The Hartree–Fock weight in diphosphorus, from energy moments

Diphosphorus, P₂, has a bond of 1.89 Å along z. Ĥ is the Coulomb Hamiltonian of 10 electrons (20 more are frozen) in 8 orbitals: 4σg² 4σu² 5σg² 2πu⁴ of Hartree–Fock (RHF) in cc-pVTZ, and the 3 virtual combinations closest to the STO-3G space. Its rounded integrals define a finite-basis problem, not the continuum one. Energies are in mEh, with totals counted from E(RHF) = −681.490 Eh. The Fock levels are 4σg −901, 4σu −605, 5σg −406, 2πu −370, 2πg 123 and 5σu 475. Percentages are uncertified weights of vectors in excitations i → a of the RHF determinant (only the largest are listed).

ψ is the lowest of 176 ¹Ag states (in D₂h), with energy E₀. Bound w = |⟨Φ|ψ⟩|², for the RHF determinant Φ, from its Lanczos coefficients a_k (diagonal) and b_k, which encode its energy moments, and a sharp floor under the second level. Bounds are rounded outwards. Widths are taken from the printed bounds; other table entries, intermediate steps and diagnostics use unrounded values.

As exceptions, (V/D)², the share of the variance and the share of the slack come from the printed numbers.

The second ¹Ag level (96% 2πu² → 2πg²), rounded down, is β = 296. A verified Cholesky factorization of Ĥ − β plus a rank-one term proves that only ψ lies below it (this step needs the whole matrix, and is not timed below). So w is Φ's whole weight below 296. These are the heaviest excitations in ψ, each with the norm V and mean energy D of its part of ĤΦ, and the first-order weight (V/D)² (all uncertified):
excitation | coupling V | energy D | (V/D)² | weight in ψ
2πu² → 2πg² | 197 | 773 | 0.065 | 0.052
5σg 2πu → 2πg 5σu | 165 | 1103 | 0.022 | 0.011
4σu² → 2πg² | 84 | 942 | 0.0080 | 0.0054
4σg 2πu → 2πg 5σu | 109 | 1470 | 0.0055 | 0.0047
5σg² → 5σu² | 68 | 1210 | 0.0032 | 0.0016

Their V² make up 88% of the variance, b₁² = 318.62². With a₁ = 0, Cantelli's inequality gives w ≥ 296²/(296² + 318.62²) ≈ 0.463. Next, a₂ = 1309.28, so the Ritz values are 654.64 ∓ √(654.64² + 318.62²) = −73.42 and 1382.70. As E₀ is below the first, averaging (Ĥ − 1382.70)² in Φ gives w ≤ (318.62² + 1382.70²)/1456.12² ≈ 0.950 (Gauss). For the other side, the pivots of the Lanczos matrix minus β start from d₁ = −296, with d₂ = 1309.28 − 296 + 318.62²/296 = 1356.2. Closing the chain with a* = β + b₂²/d₂ = 296 + 595.60²/1356.2 = 557.6 makes β an eigenvalue, with the levels −113.5, 296 and 1684.4 (Gauss–Radau) and the lowest eigenvector (1, −0.3563, 0.3162). No spectrum with these moments has less weight below β (Chebyshev–Markov–Stieltjes), so w ≥ 1/(1 + 0.3563² + 0.3162²) ≈ 0.815.

Repeating this for 8 steps (0.5 ms to find a_k and b_k), the lowest levels also enclose E₀ (Lehmann, Ritz). The last column uses the uncertified w = 0.91707:
k | a_k | b_k | d_k | a* | E₀ ≥ | E₀ ≤ | w ≥ | w ≤ | width/(1 − w)
1 | 0 | 319 | −296 | −47 | −343.0 | 0 | 0.463 | 1 | 6.5
2 | 1309 | 596 | 1356 | 558 | −113.6 | −73.4 | 0.815 | 0.950 | 1.6
3 | 1929 | 830 | 1371 | 799 | −91.1 | −83.4 | 0.895 | 0.931 | 0.43
4 | 2014 | 1010 | 1215 | 1136 | −87.8 | −85.6 | 0.911 | 0.924 | 0.16
5 | 2159 | 925 | 1024 | 1132 | −87.10 | −86.50 | 0.9156 | 0.9199 | 0.052
6 | 1978 | 852 | 846 | 1154 | −86.94 | −86.76 | 0.9167 | 0.9183 | 0.019
7 | 1690 | 766 | 536 | 1390 | −86.908 | −86.865 | 0.91700 | 0.91745 | 0.0054
8 | 1988 | 925 | 598 | 1726 | −86.904 | −86.892 | 0.91705 | 0.91718 | 0.0016

At k = 3, 61% of the slack is in the lower bound, whose spectrum puts 0.054 at 296. The true second level has 0.010, and the heaviest excited levels have 0.010 at 296 (96% 2πu² → 2πg²), 0.012 at 594 (58% 2πu² → 2πg²) and 0.011 at 1165 (36% 5σg² → 5σu²), uncertified. Lowering β to 105 or −10 would leave w ≥ 0.824 or 0.534. Knowing E₀ = −86.90 would give Eckart's w ≥ 296/382.90 ≈ 0.773, and Gordon's w ≤ 1/(1 + (86.90/318.62)²) ≈ 0.931, and then [0.899, 0.922] at k = 2, [0.9140, 0.9186] at k = 3 and [0.9163, 0.9176] at k = 4.

Varying P–P, with new orbitals each time:
P–P | b₁ | a₂ | b₂ | β | w ≥ (Cantelli) | w at k = 2 | w later | heaviest excitation
1.60 Å | 290 | 1483 | 617 | 488 | 0.738 | [0.910, 0.966] | [0.9458, 0.9500] at k = 4 | 3.1% 2πu² → 2πg²
1.89 Å | 319 | 1309 | 596 | 296 | 0.463 | [0.815, 0.950] | [0.9156, 0.9199] at k = 5 | 5.2% 2πu² → 2πg²
2.20 Å | 348 | 1168 | 595 | 144 | 0.146 | [0.610, 0.930] | [0.8682, 0.8702] at k = 7 | 8.2% 2πu² → 2πg²
2.60 Å | 384 | 1073 | 627 | 8 | 0.0004 | [0.240, 0.907] | [0.7762, 0.7806] at k = 8 | 14% 2πu² → 2πg²
3.00 Å | 418 | 1047 | 670 | −81 | none | [0.038, 0.891] | [0.6494, 0.6519] at k = 10 | 20% 2πu² → 2πg²

So w falls at each step from 1.60 Å to 3.00 Å.